Squares of differential operators for a position-dependent mass

(a) On the line, with p = −i d/dx, let H = 3px²p + p² + 2x⁴ + x². Enclose E₀, the infimum of ⟨H⟩.
(b) As in (a), with H = 3px²p + p² + 3x⁴ + x².
(c) As in (a), with H = 3px²p + p² + 6x⁴ + x².

Bounds are rounded outwards (lower ones down, upper ones up). Gaps and percentages come from the rounded numbers as printed.

(a) H is real, so take ψ real. Products are reduced by parts: ∫fψψ′ = −½∫f′ψ².

The squares
  2‖x²ψ − (2/5)ψ‖² = ⟨2x⁴ − (8/5)x² + 8/25⟩
  3‖xψ′‖² = ⟨3px²p⟩
  ‖ψ′ + (8/5)xψ‖² = ⟨p² + (64/25)x² − 8/5⟩
  (1/25)‖xψ‖² = ⟨(1/25)x²⟩
add up to ⟨H − 32/25⟩, so E₀ ≥ 32/25 = 1.28.

Mixing xψ′ into the squares does better:
  2‖x²ψ + (19/16)xψ′ + (7/16)ψ‖² = ⟨(361/128)px²p + 2x⁴ − (43/8)x² − 21/32⟩
  (23/128)‖xψ′ + (11/23)ψ‖² = ⟨(23/128)px²p − 33/736⟩
  ‖ψ′ + (5/2)xψ‖² = ⟨p² + (25/4)x² − 5/2⟩
  (1/8)‖xψ‖² = ⟨(1/8)x²⟩
These add up to ⟨H − 589/184⟩, so E₀ ≥ 589/184 > 3.20.

The state e^(−x²) has ⟨px²p⟩ = 3/4, ⟨p²⟩ = 1, ⟨x⁴⟩ = 3/16 and ⟨x²⟩ = 1/4, so E₀ ≤ 9/4 + 1 + 3/8 + 1/4 = 31/8 < 3.88.

So 3.20 ≤ E₀ ≤ 3.88, a gap of 31% of the height above the least value of H's Weyl symbol (2.17). Numerically (uncertified) E₀ ≈ 3.672. On the same scale the lower bounds 1.28 and 3.20 miss it by 110% and 22%, and the upper by 9.6%.

(b) The squares
  3‖x²ψ − (1/3)ψ‖² = ⟨3x⁴ − 2x² + 1/3⟩
  3‖xψ′‖² = ⟨3px²p⟩
  ‖ψ′ + (5/3)xψ‖² = ⟨p² + (25/9)x² − 5/3⟩
  (2/9)‖xψ‖² = ⟨(2/9)x²⟩
add up to ⟨H − 4/3⟩, so E₀ ≥ 4/3 > 1.33.

Mixing xψ′ into the squares does better:
  3‖x²ψ + xψ′ + (1/3)ψ‖² = ⟨3px²p + 3x⁴ − 7x² − 2/3⟩
  ‖ψ′ + (14/5)xψ‖² = ⟨p² + (196/25)x² − 14/5⟩
  (4/25)‖xψ‖² = ⟨(4/25)x²⟩
These add up to ⟨H − 52/15⟩, so E₀ ≥ 52/15 > 3.46.

The state e^(−x²) has ⟨px²p⟩ = 3/4, ⟨p²⟩ = 1, ⟨x⁴⟩ = 3/16 and ⟨x²⟩ = 1/4, so E₀ ≤ 9/4 + 1 + 9/16 + 1/4 = 65/16 < 4.07.

So 3.46 ≤ E₀ ≤ 4.07, a gap of 26% of the height above the least value of H's Weyl symbol (2.37). Numerically (uncertified) E₀ ≈ 3.867. On the same scale the lower bounds 1.33 and 3.46 miss it by 107% and 17%, and the upper by 8.6%.

(c) The squares
  6‖x²ψ − (1/4)ψ‖² = ⟨6x⁴ − 3x² + 3/8⟩
  3‖xψ′‖² = ⟨3px²p⟩
  ‖ψ′ + 2xψ‖² = ⟨p² + 4x² − 2⟩
add up to ⟨H − 13/8⟩, so E₀ ≥ 13/8 > 1.62.

Mixing xψ′ into the squares does better:
  6‖x²ψ + (25/36)xψ′ + (7/36)ψ‖² = ⟨(625/216)px²p + 6x⁴ − (61/6)x² − 7/12⟩
  (23/216)‖xψ′ + (5/23)ψ‖² = ⟨(23/216)px²p − 5/276⟩
  ‖ψ′ + (10/3)xψ‖² = ⟨p² + (100/9)x² − 10/3⟩
  (1/18)‖xψ‖² = ⟨(1/18)x²⟩
These add up to ⟨H − 181/46⟩, so E₀ ≥ 181/46 > 3.93.

The state e^(−3x²/2) has ⟨px²p⟩ = 3/4, ⟨p²⟩ = 3/2, ⟨x⁴⟩ = 1/12 and ⟨x²⟩ = 1/6, so E₀ ≤ 9/4 + 3/2 + 1/2 + 1/6 = 53/12 < 4.42.

So 3.93 ≤ E₀ ≤ 4.42, a gap of 18% of the height above the least value of H's Weyl symbol (2.77). Numerically (uncertified) E₀ ≈ 4.272. On the same scale the lower bounds 1.62 and 3.93 miss it by 96% and 12%, and the upper by 5.3%.